A lower bound worked in full for HMgBr, (4e, 4o)

The model geometry is linear, with these bond lengths in Å: Mg–Br 2.36; Mg–H 1.69. H is the Coulomb Hamiltonian of 4 electrons in the 4 natural orbitals of a ¹A₁ CASSCF/cc-pVDZ solution, with 22 inner orbitals (13 a₁, 1 a₂, 4 b₁, 4 b₂) kept full.

Orbitals (C2v labels; outer means beyond the valence shells):
1 (b₁), 2 (b₂): Br 4pπ
3 (b₁), 4 (b₂): outer π

With E_pq = Σ_σ a†_pσ a_qσ, and leaving out the constant energy of the nuclei and inner orbitals, H = Σ h_pq E_pq + ½ Σ (pq|rs)(E_pq E_rs − δ_qr E_ps). The integrals below, rounded to whole millihartrees (mEh), define this finite model, whose lower bounds say nothing about the continuum. Those not related to them by permutation symmetry are zero.
h₁₁ = −1603, h₂₂ = −1603, h₃₃ = −892, h₄₄ = −892, h₁₃ = 142, h₂₄ = 142
(11|11) = 441, (22|22) = 441, (33|33) = 398, (44|44) = 398, (11|22) = 392, (11|33) = 397, (11|44) = 363, (22|33) = 363, (22|44) = 397, (33|44) = 361
(12|12) = 25, (13|13) = 72, (14|14) = 10, (23|23) = 10, (24|24) = 72, (34|34) = 18
(11|13) = −53, (11|24) = −46, (12|14) = −4, (12|23) = −4, (12|34) = 17, (13|22) = −46, (13|24) = 52, (13|33) = −51, (13|44) = −44, (14|23) = 10, (14|34) = −4, (22|24) = −53, (23|34) = −4, (24|33) = −44, (24|44) = −51

Enclose its lowest singlet energy E by a trial state and a certificate short enough to check.

Energy bounds are rounded outwards (lower ones down, upper ones up), and floors on eigenvalues and the certificate's constant are rounded down. Gaps come from the printed energies.

The determinant Φ with occupations |2200⟩ has E₀ = 2h₁₁ + 2h₂₂ + (11|11) + (22|22) + 4(11|22) − 2(12|12) = −4012. These orthogonal functions have its spin:
E₃₁E₄₂Φ, with squared norm 4 and coupling to Φ 4(13|24) − 2(14|23) = 188
E₃₁²Φ/2, with coupling to Φ (13|13) = 72, lies −2h₁₁ + 2h₃₃ − (11|11) + (33|33) − 4(11|22) + 4(22|33) + 2(12|12) − 2(23|23) = 1293 above it
E₄₂²Φ/2, with coupling to Φ (24|24) = 72
On Φ and these, H − E₀ has the lower triangle [0; 188, 5630; 72, 174, 1293; 72, 174, 0, 1293]. The coefficients 1, −0.03, −0.05, −0.05 give E ≤ −4012 − 13.104/1.0086 ≤ −4024.99. Full CI, which is numerically exact, gives E ≤ −4025.508, so the correlation energy E₀ − E is 13.508 mEh.

On 4 electrons, H is a sum over pairs of K = (h + h′)/3 + v, where h and h′ act on the pair's two electrons and v is their repulsion. A singlet has on average 3 singlet and 3 triplet pairs. Each costs at least K's lowest eigenvalue for its spin (the D condition). The normalized pair 11 has 2×(−1603)/3 + 441 = −627.7, and 12 has (−1603 − 1603)/3 + 392 ± 25. Here are K's blocks, as rounded lower triangles, each with a floor on its eigenvalues that was proved by exact elimination.
Singlet 11, 13, 22, 24, 33, 44: [−627.7; −8.0, −362.7; 25.0, −5.7, −627.7; −5.7, 27.0, −8.0, −362.7; 72.0, −5.2, 10.0, −5.7, −196.7; 10.0, −5.7, 72.0, −5.2, 18.0, −196.7] ≥ −661.4
Singlet 12, 14, 23, 34: [−651.7; −2.7, −458.7; −2.7, 69.0, −458.7; 62.0, −0.7, −0.7, −215.7] ≥ −660.4
Triplet 12, 14, 23, 34: [−701.7; 5.3, −478.7; −5.3, −35.0, −478.7; 42.0, 7.3, −7.3, −251.7] ≥ −705.8
Triplet 13, 24: [−506.7; 7.0, −506.7] ≥ −513.7
So E ≥ −3×661.4 − 3×705.8 = −4101.6, a gap of 563% of the correlation energy.

Holes give the Q condition. The full shell has the Fock elements F₁₁ = −1603 + 441 + 2×392 − 25 + 2×397 − 72 + 2×363 − 10 = 1035, F₂₂ = −1603 + 441 + 2×392 − 25 + 2×363 − 10 + 2×397 − 72 = 1035, F₃₃ = −892 + 398 + 2×397 − 72 + 2×363 − 10 + 2×361 − 18 = 1648, F₄₄ = −892 + 398 + 2×363 − 10 + 2×397 − 72 + 2×361 − 18 = 1648, F₁₃ = −134 and F₂₄ = −134, and the energy tr(h + F) = 376. Its 4 holes have −F for h and the same repulsion, and form 3 singlet and 3 triplet pairs.
Singlet 11, 13, 22, 24, 33, 44: [−249.0; −11.8, −425.3; 25.0, −5.7, −249.0; −5.7, 27.0, −11.8, −425.3; 72.0, −9.0, 10.0, −5.7, −700.7; 10.0, −5.7, 72.0, −9.0, 18.0, −700.7] ≥ −727.3
Singlet 12, 14, 23, 34: [−273.0; −5.3, −521.3; −5.3, 69.0, −521.3; 62.0, −3.3, −3.3, −719.7] ≥ −728.2
Triplet 12, 14, 23, 34: [−323.0; 2.7, −541.3; −2.7, −35.0, −541.3; 42.0, 4.7, −4.7, −755.7] ≥ −759.9
Triplet 13, 24: [−569.3; 7.0, −569.3] ≥ −576.4
So E ≥ 376 − 3×728.2 − 3×759.9 = −4088.3, a gap of 465%.

Subtracting squares first does better. Let γ_pq = ⟨E_pq⟩ and Γ_pq,rs = Σ_στ ⟨a†_pσ a†_qτ a_sτ a_rσ⟩ = Γ_qp,sr = Γ_rs,pq in a real state, so that ⟨H⟩ = Σ h_pq γ_pq + ½ Σ (pr|qs) Γ_pq,rs. ‖B‖² is ⟨B†B⟩ summed over any spin components, P†_pq = a†_p↑a†_q↓ + a†_q↑a†_p↓ (one term if p = q), and σ_pq = a†_p σ a_q with Pauli's matrices.
s₁ = ‖P†₁₁ + P†₂₂ + 0.06P†₄₄ + 0.05P†₃₃‖² = 2.0061 − γ₁₁ − γ₂₂ − 0.0025γ₃₃ − 0.0036γ₄₄ + 0.5Γ₁₁,₁₁ + 0.5Γ₂₂,₂₂ + 0.00125Γ₃₃,₃₃ + 0.0018Γ₄₄,₄₄ + Γ₁₁,₂₂ + 0.05Γ₁₁,₃₃ + 0.06Γ₁₁,₄₄ + 0.05Γ₂₂,₃₃ + 0.06Γ₂₂,₄₄ + 0.003Γ₃₃,₄₄
s₂ = ‖E₁₃ + E₂₄ + 0.11E₃₁ + 0.11E₄₂‖² = 0.0121γ₁₁ + 0.0121γ₂₂ + γ₃₃ + γ₄₄ + 1.0121Γ₁₃,₃₁ + 1.0121Γ₂₄,₄₂ + 0.22Γ₁₁,₃₃ + 0.44Γ₁₂,₃₄ + 2.0242Γ₁₄,₃₂ + 0.22Γ₂₂,₄₄
s₃ = ‖E₁₂ + 0.96E₃₄ − 0.41E₁₄‖² = γ₂₂ + 1.0897γ₄₄ − 0.82γ₂₄ + Γ₁₂,₂₁ + 0.1681Γ₁₄,₄₁ + 0.9216Γ₃₄,₄₃ − 0.82Γ₁₂,₄₁ + 1.92Γ₁₄,₂₃ − 0.7872Γ₁₄,₄₃
s₄ = ‖P†₁₁ − 0.32P†₁₃ − 0.19P†₂₄ + 0.08P†₃₃‖² = 1.2834 − 1.1024γ₁₁ − 0.0361γ₂₂ − 0.1088γ₃₃ − 0.0361γ₄₄ + 0.6912γ₁₃ + 0.5Γ₁₁,₁₁ + 0.1024Γ₁₃,₁₃ + 0.1024Γ₁₃,₃₁ + 0.0361Γ₂₄,₂₄ + 0.0361Γ₂₄,₄₂ + 0.0032Γ₃₃,₃₃ − 0.64Γ₁₁,₁₃ − 0.38Γ₁₁,₂₄ + 0.08Γ₁₁,₃₃ + 0.1216Γ₁₃,₂₄ − 0.0512Γ₁₃,₃₃ + 0.1216Γ₁₃,₄₂ − 0.0304Γ₂₄,₃₃
s₅ = ‖E₂₁ + 0.96E₄₃ − 0.29E₂₃‖² = γ₁₁ + 1.0057γ₃₃ − 0.58γ₁₃ + Γ₁₂,₂₁ + 0.0841Γ₂₃,₃₂ + 0.9216Γ₃₄,₄₃ − 0.58Γ₁₂,₂₃ + 1.92Γ₁₄,₂₃ − 0.5568Γ₂₃,₃₄
s₆ = ‖P†₂₂ − 0.3P†₂₄ − 0.18P†₁₃ + 0.08P†₄₄‖² = 1.2512 − 0.0324γ₁₁ − 1.09γ₂₂ − 0.0324γ₃₃ − 0.0964γ₄₄ + 0.648γ₂₄ + 0.0324Γ₁₃,₁₃ + 0.0324Γ₁₃,₃₁ + 0.5Γ₂₂,₂₂ + 0.09Γ₂₄,₂₄ + 0.09Γ₂₄,₄₂ + 0.0032Γ₄₄,₄₄ − 0.36Γ₁₃,₂₂ + 0.108Γ₁₃,₂₄ + 0.108Γ₁₃,₄₂ − 0.0288Γ₁₃,₄₄ − 0.6Γ₂₂,₂₄ + 0.08Γ₂₂,₄₄ − 0.048Γ₂₄,₄₄
s₇ = ‖E₁₂ + 0.99E₃₄ − 0.95E₂₁ − 0.95E₄₃‖² = 0.9025γ₁₁ + γ₂₂ + 0.9025γ₃₃ + 0.9801γ₄₄ + 1.9025Γ₁₂,₂₁ + 1.8826Γ₃₄,₄₃ − 1.9Γ₁₁,₂₂ − 3.781Γ₁₃,₂₄ + 3.785Γ₁₄,₂₃ − 1.881Γ₃₃,₄₄
s₈ = ‖E₁₃ − E₂₄ + 0.01E₄₂ − 0.01E₃₁‖² = 0.0001γ₁₁ + 0.0001γ₂₂ + γ₃₃ + γ₄₄ + 1.0001Γ₁₃,₃₁ + 1.0001Γ₂₄,₄₂ − 0.02Γ₁₁,₃₃ + 0.04Γ₁₂,₃₄ − 2.0002Γ₁₄,₃₂ − 0.02Γ₂₂,₄₄
s₉ = ‖σ₁₃ + 0.99σ₂₄ − 0.06σ₃₁ − 0.06σ₄₂‖² = 0.0108γ₁₁ + 0.0108γ₂₂ + 3γ₃₃ + 2.9403γ₄₄ − 2.0072Γ₁₃,₁₃ − 1.0036Γ₁₃,₃₁ − 1.9674Γ₂₄,₂₄ − 0.9837Γ₂₄,₄₂ + 0.36Γ₁₁,₃₃ + 0.2388Γ₁₂,₃₄ + 0.4776Γ₁₂,₄₃ − 3.9744Γ₁₄,₂₃ − 1.9872Γ₁₄,₃₂ + 0.3564Γ₂₂,₄₄
s₁₀ = ‖E₁₄ + E₂₃ − 0.01E₄₁‖² = 0.0001γ₁₁ + γ₃₃ + γ₄₄ + 1.0001Γ₁₄,₄₁ + Γ₂₃,₃₂ − 0.02Γ₁₁,₄₄ − 0.02Γ₁₂,₄₃ + 2Γ₁₃,₄₂

In ⟨H⟩ − 91s₁ − 191.6s₂ − 9.7s₃ − 22s₄ − 14.1s₅ − 24s₆ − 35s₇ − 93s₈ − 40s₉ − 81.2s₁₀, these coefficients change:
constant: −2.0061×91 − 1.2834×22 − 1.2512×24 ≥ −240.82
γ₁₁: −1603 + 91 − 0.0121×191.6 + 1.1024×22 − 14.1 + 0.0324×24 − 0.9025×35 − 0.0001×93 − 0.0108×40 − 0.0001×81.2 ≈ −1535.42
γ₂₂: −1603 + 91 − 0.0121×191.6 − 9.7 + 0.0361×22 + 1.09×24 − 35 − 0.0001×93 − 0.0108×40 ≈ −1532.51
γ₃₃: −892 + 0.0025×91 − 191.6 + 0.1088×22 − 1.0057×14.1 + 0.0324×24 − 0.9025×35 − 93 − 3×40 − 81.2 ≈ −1420.17
γ₄₄: −892 + 0.0036×91 − 191.6 − 1.0897×9.7 + 0.0361×22 + 0.0964×24 − 0.9801×35 − 93 − 2.9403×40 − 81.2 ≈ −1416.85
γ₁₃: 284 − 0.6912×22 + 0.58×14.1 ≈ 276.97
γ₂₄: 284 + 0.82×9.7 − 0.648×24 ≈ 276.4
Γ₁₁,₁₁: 220.5 − 0.5×91 − 0.5×22 = 164
Γ₁₂,₂₁: 25 − 9.7 − 14.1 − 1.9025×35 ≈ −65.39
Γ₁₃,₁₃: 397 − 0.1024×22 − 0.0324×24 + 2.0072×40 ≈ 474.26
Γ₁₃,₃₁: 72 − 1.0121×191.6 − 0.1024×22 − 0.0324×24 − 1.0001×93 + 1.0036×40 ≈ −177.81
Γ₁₄,₄₁: 10 − 0.1681×9.7 − 1.0001×81.2 ≈ −72.84
Γ₂₂,₂₂: 220.5 − 0.5×91 − 0.5×24 = 163
Γ₂₃,₃₂: 10 − 0.0841×14.1 − 81.2 ≈ −72.39
Γ₂₄,₂₄: 397 − 0.0361×22 − 0.09×24 + 1.9674×40 ≈ 472.74
Γ₂₄,₄₂: 72 − 1.0121×191.6 − 0.0361×22 − 0.09×24 − 1.0001×93 + 0.9837×40 ≈ −178.53
Γ₃₃,₃₃: 199 − 0.00125×91 − 0.0032×22 ≈ 198.82
Γ₃₄,₄₃: 18 − 0.9216×9.7 − 0.9216×14.1 − 1.8826×35 ≈ −69.83
Γ₄₄,₄₄: 199 − 0.0018×91 − 0.0032×24 ≈ 198.76
Γ₁₁,₁₃: −106 + 0.64×22 = −91.92
Γ₁₁,₂₂: 25 − 91 + 1.9×35 = 0.5
Γ₁₁,₂₄: −8 + 0.38×22 = 0.36
Γ₁₁,₃₃: 72 − 0.05×91 − 0.22×191.6 − 0.08×22 + 0.02×93 − 0.36×40 ≈ 11
Γ₁₁,₄₄: 10 − 0.06×91 + 0.02×81.2 ≈ 6.16
Γ₁₂,₂₃: −8 + 0.58×14.1 ≈ 0.18
Γ₁₂,₃₄: 104 − 0.44×191.6 − 0.04×93 − 0.2388×40 ≈ 6.42
Γ₁₂,₄₁: −8 + 0.82×9.7 ≈ −0.05
Γ₁₂,₄₃: 20 − 0.4776×40 + 0.02×81.2 = 2.52
Γ₁₃,₂₂: −8 + 0.36×24 = 0.64
Γ₁₃,₂₄: 34 − 0.1216×22 − 0.108×24 + 3.781×35 ≈ 161.07
Γ₁₃,₃₃: −102 + 0.0512×22 ≈ −100.87
Γ₁₃,₄₂: 20 − 0.1216×22 − 0.108×24 − 2×81.2 ≈ −147.67
Γ₁₃,₄₄: −8 + 0.0288×24 ≈ −7.31
Γ₁₄,₂₃: 34 − 1.92×9.7 − 1.92×14.1 − 3.785×35 + 3.9744×40 ≈ 14.81
Γ₁₄,₃₂: 104 − 2.0242×191.6 + 2.0002×93 + 1.9872×40 ≈ −18.33
Γ₁₄,₄₃: −8 + 0.7872×9.7 ≈ −0.36
Γ₂₂,₂₄: −106 + 0.6×24 = −91.6
Γ₂₂,₃₃: 10 − 0.05×91 = 5.45
Γ₂₂,₄₄: 72 − 0.06×91 − 0.22×191.6 − 0.08×24 + 0.02×93 − 0.3564×40 ≈ 10.07
Γ₂₃,₃₄: −8 + 0.5568×14.1 ≈ −0.15
Γ₂₄,₃₃: −8 + 0.0304×22 ≈ −7.33
Γ₂₄,₄₄: −102 + 0.048×24 ≈ −100.85
Γ₃₃,₄₄: 18 − 0.003×91 + 1.881×35 ≈ 83.56
Sharing each, unrounded, among its equal moments gives new integrals, and a new K.
Singlet 11, 13, 22, 24, 33, 44: [−695.62; 0.29, −688.75; 0.50, 0.45, −695.67; 0.25, 6.70, 0.38, −688.91; 11.00, −6.05, 5.45, −5.18, −549.15; 6.16, −5.17, 10.07, −6.16, 83.56, −547.05] ≥ −696.52
Singlet 12, 14, 23, 34: [−696.03; 0.04, −693.93; 0.25, −1.76, −693.61; 4.47, 1.98, 1.99, −654.50] ≥ −696.53
Triplet 12, 14, 23, 34: [−565.26; 0.09, −548.25; −0.07, 16.57, −548.84; 1.95, 2.34, −2.14, −514.85] ≥ −565.34
Triplet 13, 24: [−333.13; 154.37, −331.84] ≥ −486.86
So E ≥ −240.82 − 3×696.53 − 3×565.34 = −4026.43, a gap of 6.8%, and with the short trial state −4026.43 ≤ E ≤ −4024.99.

What each square buys, with the weights optimized afresh each time:
square | E ≥ with those up to it | E ≥ with all but it
s₁ | −4057.6 | −4074.1
s₂ | −4037.0 | −4055.0
s₃ | −4036.6 | −4029.9
s₄ | −4034.5 | −4029.5
s₅ | −4030.4 | −4033.9
s₆ | −4028.5 | −4028.9
s₇ | −4028.3 | −4027.9
s₈ | −4028.1 | −4028.1
s₉ | −4027.8 | −4028.0
s₁₀ | −4026.3 | −4027.8

A semidefinite program over all squares of aa, a†a† and a†a (DQG) certifies −4025.600 (a gap of 0.68%, in 0.02 s). Adding T1 and T2′, the sums of two squares of cubic operators whose three-electron terms cancel, gives −4025.520 (a gap of 0.089%, in 0.05 s).